A stack of two layers of electrons

Fermions with the Coulomb interaction fill parallel planes, each with density 1/(πr_s²) and a neutralizing background in that plane, with no tunnelling. In Hartree units, we bound the ground-state energy per particle, ε, for d = 0.6, 1 and 3.

Layer | Height z | Charge | r_s | Flavours | Mass
1 | 0 | −1 | 0.8 | 6 | 5
2 | d | −1 | 1 | 2 | 1

Bounds on ε are rounded outwards (lower ones down, upper ones up). Gaps and the trial's gain come from the printed numbers.

A layer with ν flavours has kinetic energy at least t = 1/(ν m r_s²), and its Fermi sea has the exchange energy −8/(3π√ν r_s). From above, each layer is independently a sea, a polarized sea or a crystal (a polarized determinant of Gaussians on a triangular lattice). Let x be its share of the particles.

Layer | Share x | t | Exchange | Best state | Kinetic | Potential
1 | 25/41 | 0.0521 | −0.433 | crystal | 0.3936 | −1.1459
2 | 16/41 | 0.5000 | −0.600 | sea | 0.5000 | −0.6002
So Σxt = 0.2269 and ε ≤ −0.497.

From below (Onsager, Lieb–Narnhofer), smear each charge of layer i, and its background, over a ball of radius Rᵢ, and let zᵢⱼ be the layers' distances. By Newton's theorem that can only lower repulsion. The smeared energy is positive, once the self-energies 3x/(5R) are added. A sheet's potential is −2πn|z|, so unsmearing the backgrounds costs xᵢ⟨|zᵢⱼ + h − h′| − zᵢⱼ⟩/r_s,j² for each ordered pair of layers, h and h′ being heights in their balls. Within a layer that's 18xR/(35r_s²). For hollow shells 3/5 and 18/35 become 1/2 and 2/3.

d = 0.6 | 1 | 2
R | 0.76 | 0.81
R/r_s | 0.95 | 0.81
self-energy | 0.4814 | 0.2891
own background | 0.3724 | 0.1626
The overlap 1–2 (0.76 + 0.81 > 0.6) costs 0.0647. So ε ≥ 0.2269 − 0.7705 − 0.5350 − 0.0647, which certifies −1.144.

d = 1 | 1 | 2
R | 0.82 | 0.95
R/r_s | 1.0 | 0.95
self-energy | 0.4462 | 0.2465
own background | 0.4018 | 0.1907
The overlap 1–2 (0.82 + 0.95 > 1) costs 0.0148. So ε ≥ 0.2269 − 0.6927 − 0.5925 − 0.0148, which certifies −1.074.

d = 3 | 1 | 2
R | 0.86 | 1.08
R/r_s | 1.1 | 1.1
self-energy | 0.4254 | 0.2168
own background | 0.4214 | 0.2168
No two layers' balls overlap. So ε ≥ 0.2269 − 0.6422 − 0.6382, which certifies −1.054.

ε ≥ | d = 0.6 | d = 1 | d = 3
equal shells | −1.204 (R = 0.62) | −1.128 (R = 0.69) | −1.112 (R = 0.75)
unequal shells | −1.204 | −1.124 | −1.104
unequal balls | −1.144 | −1.074 | −1.054
best gap/0.724, the trial's gain over Σxt | 89% | 80% | 77%